Quantum Max Cut on a graph with 9 vertices and 16 edges

On 9 qubits, hᵢⱼ = (1 − SWAPᵢⱼ)/2 projects on a singlet. Bound the top eigenvalue λ of Σ hᵢⱼ over the 16 edges 1–2, 1–6, 1–7, 2–3, 2–9, 3–4, 3–6, 4–5, 4–9, 5–6, 5–8, 6–7, 6–9, 7–8, 7–9, 8–9.

Bounds are rounded outwards (lower ones down, upper ones up). Percentages come from the printed bounds, and the share of λ that the matching achieves is rounded down.

Any state's score bounds λ from below. A maximum cut, {1,3,5,7,9} | {2,4,6,8}, misses 1–7, 7–9, and scores 14/2 as a product state. Singlets on the matching 1–7, 2–9, 3–4, 5–8 leave 1/4 on the other edges, and score 4 + 12/4 = 7.

From above, a star of d edges has Σh ≤ (d+1)/2, so the positive parts of 2⟨h⟩ − 1 form a fractional matching. Its dual, yᵢ + yⱼ ≥ 1 with y = 1/2 on every vertex, gives λ ≤ (16 + 4.5)/2 = 10.25.

Squares of Hermitian operators are nonnegative, and expand by h² = h and {hᵢⱼ, hᵢₖ} = (hᵢⱼ + hᵢₖ − hⱼₖ)/2. Images are under (1 8)(2 5)(3 4)(6 9).
  (9 − 5(h₁₂ + h₁₇) − 3h₁₆)² = 81 − 45(h₁₂ + h₁₇) − 30h₁₆ − 7.5(h₂₆ + h₆₇) − 12.5h₂₇, weight 3, 2 images
  (2 − (h₁₂ + h₂₃ + h₂₉))² = 4 − 2(h₁₂ + h₂₃ + h₂₉) − 0.5(h₁₃ + h₁₉ + h₃₉), weight 69, 2 images
  (2 − (h₂₃ + h₃₄ + h₃₆))² = 4 − 2(h₂₃ + h₃₄ + h₃₆) − 0.5(h₂₄ + h₂₆ + h₄₆), weight 68, 2 images
  (7 − h₁₆ − 3(h₃₆ + h₅₆ + h₆₉) − 2h₆₇)² = 49 − 7.5h₁₆ − 19.5(h₃₆ + h₅₆ + h₆₉) − 14h₆₇ − 1.5(h₁₃ + h₁₅ + h₁₉) − h₁₇ − 4.5(h₃₅ + h₃₉ + h₅₉) − 3(h₃₇ + h₅₇ + h₇₉), weight 7, 2 images
  (3 − 2(h₁₆ + h₁₇ + h₆₇))² = 9 − 6(h₁₆ + h₁₇ + h₆₇), weight 22, 2 images
The weighted sum is ≥ 0, with constant 2×3×81 + 2×69×4 + 2×68×4 + 2×7×49 + 2×22×9 = 2664. Dropping non-edges, each coefficient of −h should reach 274:
  1–2, 5–8: 3×45 + 69×2 = 273, short by 1 each
  1–6, 8–9: 3×30 + 7×7.5 + 22×6 = 274.5
  1–7, 7–8: 3×45 + 7×1 + 22×6 = 274
  2–3, 4–5: 69×2 + 68×2 = 274
  2–9, 5–6: 69×2 + 7×19.5 = 274.5
  3–4: 2×68×2 = 272, short by 2
  3–6, 4–9: 68×2 + 7×19.5 = 272.5, short by 1.5 each
  6–7, 7–9: 3×7.5 + 7×14 + 7×3 + 22×6 = 273.5, short by 0.5 each
  6–9: 2×7×19.5 = 273, short by 1
Since h ≤ 1, λ ≤ (2664 + 9)/274 < 9.7555.

Diagonalization certifies 8.93572 ≤ λ ≤ 8.93573. Measured from the lower end, the stars are 15% off and these squares 9.2%. At level k of a hierarchy, a semidefinite program finds the best sum of squares of degree-k polynomials in Paulis or swaps:
  Pauli level 1 (20 moments): λ ≤ 13.4898, 51% off
  swap level 1 (218 moments): λ ≤ 9.2168, 3.1% off
  Pauli level 2 (218 moments, 0.1 s): λ ≤ 9.1125, 2.0% off
  swap level 1 plus products of two edges (807 moments, 1 s): λ ≤ 8.93573, <0.001% off

Uncertified ⟨h⟩ at swap level 1 (in brackets, the top eigenstate), for one edge of each symmetry class: 0.69 (0.75) on 1–2, 0.49 (0.61) on 1–6, 0.58 (0.40) on 1–7, 0.62 (0.58) on 2–3, 0.62 (0.55) on 2–9, 0.69 (0.68) on 3–4, 0.64 (0.65) on 3–6, 0.34 (0.29) on 6–7, 0.55 (0.59) on 6–9. The relaxation puts 12.248 on the 36 pairs within {1…9}, where a total spin ≥ 1/2 allows (9 − 1)(9 + 3)/8 = 12. That constraint alone gives 9.0906, closing 45% of the gap.

Total spin 9/2 scores 0. For each lower total spin S, the top eigenvalue, and its bound from swap level 1 with ⟨hS²⟩ = S(S+1)⟨h⟩ imposed:
  S = 7/2, irrep [8,1], dimension 9 − 1 = 8: x/2 ≈ 3.603, where x⁴ − 16x³ + 88x² − 199x + 155 = 0; bound 3.604
  S = 5/2, irrep [7,2], dimension 36 − 9 = 27: 6.144; bound 6.239
  S = 3/2, irrep [6,3], dimension 84 − 36 = 48: 7.865; bound 8.043
  S = 1/2, irrep [5,4], dimension 126 − 84 = 42: 8.936; bound 9.077
Only S = 1/2 has a bound reaching λ.

By the printed squares alone, the matching achieves 7/9.7555 ≥ 71.7% of λ. With an integral matching the star formula would read (16 + 4)/2 = 10, and the squares prove that too.